Temple and Lehmann bounds for the Gaussian well in the s wave

In the continuum in three dimensions, H = −∇² + V(r) (ħ = 1, mass ½), with V(r) = −4e^(−r²). Bound the lowest level E with ℓ = 0, using N-term polynomials in r times r e^(−0.8r) or in r² times r e^(−0.25r²) as reduced radial functions. Errors are relative to the binding energy.

Bounds are rounded outwards (lower ones down, upper ones up). Errors and the gap come from the printed numbers.

Temple's bound, E ≥ ⟨H⟩ − σ²/(ρ − ⟨H⟩) with σ² = ⟨H²⟩ − ⟨H⟩², follows from (H − E)(H − ρ) ≥ 0. It needs a ρ above ⟨H⟩ and no higher than the rest of this sector's spectrum. Bargmann's limit on the number of levels, ∫ r max(−V, 0) dr ≈ 2.000, doesn't exclude a second one, but a validated node count does, so ρ = 0. For reference, node counting gives −0.150865 < E < −0.150864. The tables give the N-term Ritz upper bound, that state's variance and Temple bound, and Lehmann's lower bound. Brackets give errors from the middle of the node count's interval.

For u = r e^(−0.8r), Hu/u = 1.6/r − 0.64 − 4e^(−r²). ⟨1/r⟩ = 4/5 = 0.8 and ⟨e^(−r²)⟩ ≈ 0.192794, so ⟨H⟩ ≈ −0.131176. The square is 2.56/r² − 2.048/r + 0.4096 − 12.8e^(−r²)/r + 5.12e^(−r²) + 16e^(−2r²), so ⟨H²⟩ ≈ 3.276800 − 1.638400 + 0.409600 − 4.017008 + 0.987105 + 1.635756 ≈ 0.653853 and σ² ≈ 0.63665. Temple subtracts 0.63665/0.13118 ≈ 4.853.
With u normalized and ru added, the matrices of 1, H and H² are S ≈ [[1, 1.875], [1.875, 4.6875]], H ≈ [[−0.131176, −0.238374], [−0.238374, 0.353936]] and G ≈ [[0.653853, −0.608566], [−0.608566, 2.55476]]. From the unrounded entries, Ritz's equation is λ² − 0.540119λ − 0.0881068 ≈ 0. Lehmann's bound, the best Temple bound in the span, is the root below ρ of det(G − ρH − λ(H − ρS)), here λ² − 3.81436λ − 12.5916 ≈ 0.
N | Ritz | its σ² | its Temple bound | Lehmann
1 | −0.1311 (13%) | 0.637 | −4.99 (3210%) | −4.99 (3210%)
2 | −0.1312 (13%) | 0.667 | −5.22 (3360%) | −2.13 (1310%)
3 | −0.132 (13%) | 0.773 | −5.99 (3870%) | −1.97 (1210%)
4 | −0.1395 (7.5%) | 0.380 | −2.87 (1800%) | −0.548 (263%)
6 | −0.1483 (1.7%) | 0.0327 | −0.369 (145%) | −0.235 (56%)
8 | −0.15052 (0.23%) | 0.0320 | −0.364 (141%) | −0.232 (54%)
At N = 8 (1.2 s), the Ritz state's innermost 1% of probability carries 85% of σ², and its outermost 1% carries under 1%.

For u = r e^(−0.25r²), Hu/u = 1.5 − 0.25r² − 4e^(−r²). ⟨r²⟩ = 3 and ⟨e^(−r²)⟩ = √3/9 ≈ 0.1924501, so ⟨H⟩ ≈ −0.0198004. The square is 2.25 − 0.75r² + 0.0625r⁴ − 12e^(−r²) + 2r²e^(−r²) + 16e^(−2r²), so ⟨H²⟩ ≈ 2.2500 − 2.2500 + 0.9375 − 2.3094 + 0.3849 + 1.4311 ≈ 0.4441 and σ² ≈ 0.4437. Temple subtracts 0.4437/0.01980 ≈ 22.41.
Adding r²u gives S ≈ [[1, 3], [3, 15]], H ≈ [[−0.0198004, −0.0198004], [−0.0198004, 6.967]] and G ≈ [[0.444083, 1.33245], [1.33245, 16.6746]]. From the unrounded entries, Ritz's equation is λ² − 1.13147λ − 0.0230569 ≈ 0. Lehmann's is λ² + 20.3593λ − 40.6927 ≈ 0.
N | Ritz | its σ² | its Temple bound | Lehmann
1 | −0.0198 (87%) | 0.444 | −22.5 (14800%) | −22.5 (14800%)
2 | −0.02002 (87%) | 0.4440 | −22.2 (14600%) | −22.2 (14600%)
3 | −0.121 (20%) | 0.168 | −1.51 (901%) | −1.39 (821%)
4 | −0.1218 (19%) | 0.158 | −1.42 (841%) | −1.27 (742%)
6 | −0.1423 (5.7%) | 0.0572 | −0.545 (261%) | −0.468 (210%)
8 | −0.1478 (2.0%) | 0.0215 | −0.294 (95%) | −0.257 (70%)
At N = 8 (70 ms), the Ritz state's innermost 1% of probability carries 12% of σ², and its outermost 1% carries 10%.

With ρ = 0, the tables give at best −0.232 ≤ E ≤ −0.15052, a gap of 54%.